Blume–Capel model on the fcc lattice, with J₁, J₂, J₄, h and D

The infinite fcc lattice consists of the integer points (x, y, z) with x + y + z even, with metric R² = x² + y² + z². Each site has a spin S = 0 or ±1, and H = Σ J SᵢSⱼ + Σ D Sᵢ² − Σ h Sᵢ, counting each pair once, with couplings labelled by symmetry class.

class | R² | example | pairs per site
1 | 2 | (0,0,0) to (1,1,0) | 6
2 | 4 | (0,0,0) to (2,0,0) | 3
4 | 8 | (0,0,0) to (2,2,0) | 6

Bound the ground-state energy per site, E₀, for (J₁, J₂, J₄, h, D) = (8, −6, 2, 94, 19), (6, 1, 1, 63, −3), (12, 2, −1, 50, 27) and (10, 8, −2, 140, 31).

With spatial averages M = ⟨S⟩, Q = ⟨S²⟩ and C = ⟨SᵢSⱼ⟩, the energy per site is E = 6J₁C₁ + 3J₂C₂ + 6J₄C₄ − hM + DQ. An inequality that holds in every state of a small cluster can be averaged over all the cluster's symmetry images. That makes it a linear constraint on these moments in any configuration, periodic or not. Below, a, b, c, … are the values on a cluster's sites, in order, and brackets give the classes of their pairs. Each step adds a constraint that the last optimum violates, and minimizes E again. The steps were picked from a wider search, with the final certificate known.

For (8, −6, 2, 94, 19), E = −94M + 19Q + 48C₁ − 18C₂ + 12C₄. Term by term, E ≥ −172 at the moments (M, Q, C₁, C₂, C₄) = (1, 0, −1, 1, −1).
On the site a (0,0,0), the integer N = a has ⟨N⟩ = M and ⟨N²⟩ = Q, so N(N−1) ≥ 0 gives L₁ = −M + Q ≥ 0. It was −1 at the last optimum; now linear programming gives E ≥ −153 at (1, 1, −1, 1, −1).
On (0,0,0), (1,1,0) [in class 1], (a+b−1)(a+b−2) ≥ 0 gives L₂ = 1 − 3M + Q + C₁ ≥ 0. It was −2; now E ≥ −271/3 at (1/3, 1, −1, 1, −1).
On the sites of L₂, (a+b)(a+b−1) ≥ 0 gives L₃ = −M + Q + C₁ ≥ 0. It was −1/3; now E ≥ −82 at (1/2, 1, −1/2, 1, −1).
On (0,0,0), (2,2,0) [in class 4], (a+b−1)(a+b−2) ≥ 0 gives L₄ = 1 − 3M + Q + C₄ ≥ 0. It was −1/2; now E ≥ −76 at (1/2, 1, −1/2, 1, −1/2).
On the sites of L₂, −a − b + ab ≥ −1 in all 3² states, so L₅ = 1 − 2M + C₁ ≥ 0. It was −1/2; now E ≥ −253/4 at (1/4, 3/4, −1/2, 1, −1).
On the square a (0,0,0), b (2,0,0), c (0,2,0), d (2,2,0) [ab, ac, bd, cd in class 2; ad, bc in 4], N = b+c−a−d has ⟨N⟩ = 0 and ⟨N²⟩ = 4Q − 8C₂ + 4C₄, so N(N−1) ≥ 0 gives L₆ = Q − 2C₂ + C₄ ≥ 0. It was −9/4; now E ≥ −43 at (1/4, 3/4, −1/2, −1/8, −1).
On the regular tetrahedron a (0,0,0), b (1,1,0), c (1,0,1), d (0,1,1) [all pairs in class 1], N = a+b+c+d has ⟨N⟩ = 4M and ⟨N²⟩ = 4Q + 12C₁, so (N−2)(N−3) ≥ 0 gives L₇ = 3 − 10M + 2Q + 6C₁ ≥ 0. It was −1; now E ≥ −77/2 at (1/2, 1, 0, 1/4, −1/2).
On the tetrahedron a (0,0,0), b (2,0,0), c (0,2,0), d (0,0,2) [ab, ac, ad in 2; bc, bd, cd in 4], N = b+c+d−a has ⟨N⟩ = 2M and ⟨N²⟩ = 4Q − 6C₂ + 6C₄, so (N−1)(N−2) ≥ 0 gives L₈ = 1 − 3M + 2Q − 3C₂ + 3C₄ ≥ 0. It was −3/4; now E ≥ −149/4 at (3/4, 3/4, 1/2, 2/3, 7/12).
The certificate is E + 149/4 = (1/2)L₁ + (45/2)L₅ + 6L₆ + (17/4)L₇ + 2L₈, in which no term is negative. From above, a search of periodic cells suggests S = 0 where 2x + z ≡ 0 mod 4; otherwise S = +1 (4-site cell). Per cell SᵢSⱼ sums to 12 over 24, 8 over 12 and 14 over 24 pairs, which matches the optimum, so E₀ = −149/4.
Relative to the ordering energy (a uniformly random configuration’s energy minus this one’s), 38/3 + 149/4 = 599/12, the gap went 270%, 232%, 106%, 90%, 78%, 52%, 12%, 2.5%, 0, and dropping one constraint reopens it to 5.5% (L₅), 5.5% (L₆), 8.5% (L₇) or 2.5% (L₈). Dropping just L₁ costs nothing. For general couplings the multipliers are (h + D − 12J₁ − 2J₂ − 14J₄)/2 on L₁, (3h − 24J₁ − 12J₂ − 30J₄ − 3D)/2 on L₅, −3J₂ − 6J₄ on L₆, (12J₁ + 4J₂ + 10J₄ − h + D)/4 on L₇ and J₂ + 4J₄ on L₈. Varying h alone, the proof holds for 93 ≤ h ≤ 111. Above 111 the structure is beaten by S = +1 everywhere, with moments (1, 1, 1, 1, 1).

For (6, 1, 1, 63, −3), E = −63M − 3Q + 36C₁ + 3C₂ + 6C₄. With L₁ to L₈, E ≥ −43 at (1/3, 1, −5/18, −1, −1).
On the sites of L₄, (a+b)(a+b−1) ≥ 0 gives L₉ = −M + Q + C₄ ≥ 0. It was −1/3; now E ≥ −42 at (0, 1, −5/6, −1, −1).
On the regular octahedron a (1,0,−1), b (1,−1,0), c (0,0,0), d (2,0,0), e (1,1,0), f (1,0,1), add these lines, whose means follow the arrows:
  −3(a + b + c + d + e + f) → −18M
  ab + ac + ad + ae + bc + bd + bf + ce + cf + de + df + ef → 12C₁
  af + be + cd → 3C₂
Over 3⁶ states the least sum is −7, so L₁₀ = 7 − 18M + 12C₁ + 3C₂ ≥ 0. It was −6; now E ≥ −32 at (2/3, 1, 1/3, 1/3, 0).
On the sites of L₄, −a − b + ab ≥ −1 in all 3² states, so L₁₁ = 1 − 2M + C₄ ≥ 0. It was −1/3; now E ≥ −95/3 at (5/9, 1, 1/9, 5/9, 1/9).
On the tetrahedron a (0,0,0), b (2,0,0), c (0,2,0), d (0,0,2), add:
  a − (b + c + d) → −2M
  −(ab + ac + ad) → −3C₂
  bc + bd + cd → 3C₄
Over 3⁴ states the least sum is −2, so L₁₂ = 2 − 2M − 3C₂ + 3C₄ ≥ 0. It was −4/9; now E ≥ −31 at (3/5, 1, 1/5, 7/15, 1/5).
The certificate is E + 31 = 6L₅ + (5/2)L₁₀ + (3/2)L₁₁ + (3/2)L₁₂ + 3(1 − Q). Take S = −1 where 2x + z ≡ 0 mod 5; otherwise S = +1 (5-site cell). Per cell SᵢSⱼ sums to 6 over 30, 7 over 15 and 6 over 30 pairs, which matches the optimum, so E₀ = −31.
Relative to the ordering energy, −2 + 31 = 29, the gap went 41%, 38%, 3.4%, 2.3%, 0, and dropping one constraint reopens it to 1.1% (L₅), 38% (L₁₀), 1.6% (L₁₁) or 2.3% (L₁₂). The simpler choice of S = −1 where 2x + z ≡ 0 mod 4; otherwise S = +1 (4-site cell) has moments (1/2, 1, 0, 2/3, 1/3), so the certificate's nonzero term is L₁₁ = 1/3, and it lies (3/2)·(1/3) = 1/2 above the lower bound.

For (12, 2, −1, 50, 27), E = −50M + 27Q + 72C₁ + 6C₂ − 6C₄. With L₁ to L₁₂, E ≥ −421/9 at (−4/9, 5/9, −1, −1, 1).
On (0,0,0), (1,1,0), (1,0,1) [all pairs in class 1], (a+b+c)(a+b+c−1) ≥ 0 gives L₁₃ = −M + Q + 2C₁ ≥ 0. It was −1; now E ≥ −56/3 at (−1/6, 1, −7/12, −1, 1).
On the sites of L₇, N = a+b+c+d has ⟨N⟩ = 4M and ⟨N²⟩ = 4Q + 12C₁, so N(N−1) ≥ 0 gives L₁₄ = −M + Q + 3C₁ ≥ 0. It was −7/12; now E ≥ −154/9 at (2/9, 2/9, 0, −1, 1).
On (0,0,0), (2,0,0) [in class 2], −a − b + ab ≥ −1 in all 3² states, so L₁₅ = 1 − 2M + C₂ ≥ 0. It was −4/9; now E ≥ −47/3 at (1/3, 1/3, 0, −1/3, 1).
On the sites of L₇, N = a+b+c+d has ⟨N⟩ = 4M and ⟨N²⟩ = 4Q + 12C₁, so (N−1)(N−2) ≥ 0 gives L₁₆ = 1 − 6M + 2Q + 6C₁ ≥ 0. It was −1/3; now E ≥ −59/4 at (1/4, 1/4, 0, −1/2, 1).
On a (0,1,−1), b (0,0,0), c (2,0,0), d (1,1,0), e (2,2,0), f (1,0,1), g (0,1,1) [ab, ad, bd, bf, bg, cd, cf, de, df, dg, fg in 1; ag, bc, ce in 2; ac, ae, af, cg, ef, eg in a further class 3, with R² = 6; be in 4], N = a+2b+c+d−e+f+g has ⟨N⟩ = 6M and ⟨N²⟩ = 10Q + 26C₁ + 4C₂ − 4C₄, so (N−1)(N−2) ≥ 0 gives L₁₇ = 1 − 9M + 5Q + 13C₁ + 2C₂ − 2C₄ ≥ 0. It was −3; now E ≥ −23/4 at (1/4, 1/4, 0, 0, 0).
The certificate is E + 23/4 = L₁ + (11/2)L₁₄ + (11/4)L₁₆ + 3L₁₇. Take S = +1 at (0,0,0); otherwise S = 0, with periods (2,0,0), (0,2,0), (0,0,2) (4-site cell). Per cell SᵢSⱼ sums to 0 over 24, 3 over 12 and 6 over 24 pairs, and the moments are (1/4, 1/4, 0, 1/4, 1/4), so E₀ = −23/4.
Relative to the ordering energy, 18 + 23/4 = 95/4, the gap went 173%, 54%, 48%, 42%, 38%, 0, and dropping one constraint reopens it to 7.4% (L₁₄), 5.6% (L₁₆) or 38% (L₁₇). Dropping just L₁ costs nothing. The simpler choice of S = +1 where x − z ≡ 0 mod 3; otherwise S = 0 (3-site cell) has moments (1/3, 1/3, 1/18, 1/9, 1/18), so the certificate's nonzero terms are L₁₄ = 1/6 and L₁₇ = 1/2, and it lies (11/2)·(1/6) + 3·(1/2) = 29/12 above the lower bound.

For (10, 8, −2, 140, 31), E = −140M + 31Q + 60C₁ + 24C₂ − 12C₄. With L₁ to L₁₇, E ≥ −5781/104 at (57/104, 57/104, 3/13, 5/52, 1).
On the square a (1,−1,0), b (0,0,0), c (2,0,0), d (1,1,0) [ab, ac, bd, cd in 1; ad, bc in 2], N = a+b+c+d has ⟨N⟩ = 4M and ⟨N²⟩ = 4Q + 8C₁ + 4C₂, so (N−2)(N−3) ≥ 0 gives L₁₈ = 3 − 10M + 2Q + 4C₁ + 2C₂ ≥ 0. It was −7/26; now E ≥ −1677/32 at (17/32, 17/32, 5/24, 5/24, 1).
On a (1,0,−1), b (0,1,−1), c (0,0,0), d (2,0,0), e (1,1,0), f (2,2,0), g (1,0,1), k (0,1,1) [ab, ac, ad, ae, bc, be, ce, cg, ck, de, dg, ef, eg, ek, gk in 1; ag, bk, cd, df in 2; af, ak, bd, bf, bg, dk, fg, fk in 3; cf in 4], N = a+b+2c+d+e−f+g+k has ⟨N⟩ = 7M and ⟨N²⟩ = 11Q + 36C₁ + 6C₂ − 4C₄, so (N−4)(N−5) ≥ 0 gives L₁₉ = 20 − 63M + 11Q + 36C₁ + 6C₂ − 4C₄ ≥ 0. It was −23/8; now E ≥ −13019/260 at (119/260, 119/260, 3/13, −11/130, 1).
On the sites of L₄, (a−b)(a−b−1) ≥ 0 gives L₂₀ = Q − C₄ ≥ 0. It was −141/260; now E ≥ −377/8 at (5/8, 5/8, 3/8, 1/4, 5/8).
The certificate is E + 377/8 = (55/8)L₁ + (27/2)L₁₅ + (3/8)L₁₈ + (13/8)L₁₉ + (11/2)L₂₀. Take S = 0 at (0,0,0), (1,1,0), (1,0,3); otherwise S = +1, with periods (2,2,0), (2,0,2), (0,2,2) (8-site cell). Per cell SᵢSⱼ sums to 18 over 48, 6 over 24 and 30 over 48 pairs, which matches the optimum, so E₀ = −377/8.
Relative to the ordering energy, 62/3 + 377/8 = 1627/24, the gap went 12%, 7.8%, 4.3%, 0, and dropping one constraint reopens it to 0.68% (L₁), 3.9% (L₁₅), 0.093% (L₁₈), 3.5% (L₁₉) or 4.3% (L₂₀). As C₁ = 3/8 − (15/8)L₁ − 2L₁₅ + (11/8)L₁₈ − (1/8)L₁₉ + (1/2)L₂₀, any configuration within ε of E₀ has 3/8 − (3/11)ε ≤ C₁ ≤ 3/8 + (11/3)ε.

The searches whose results were kept took 1 s.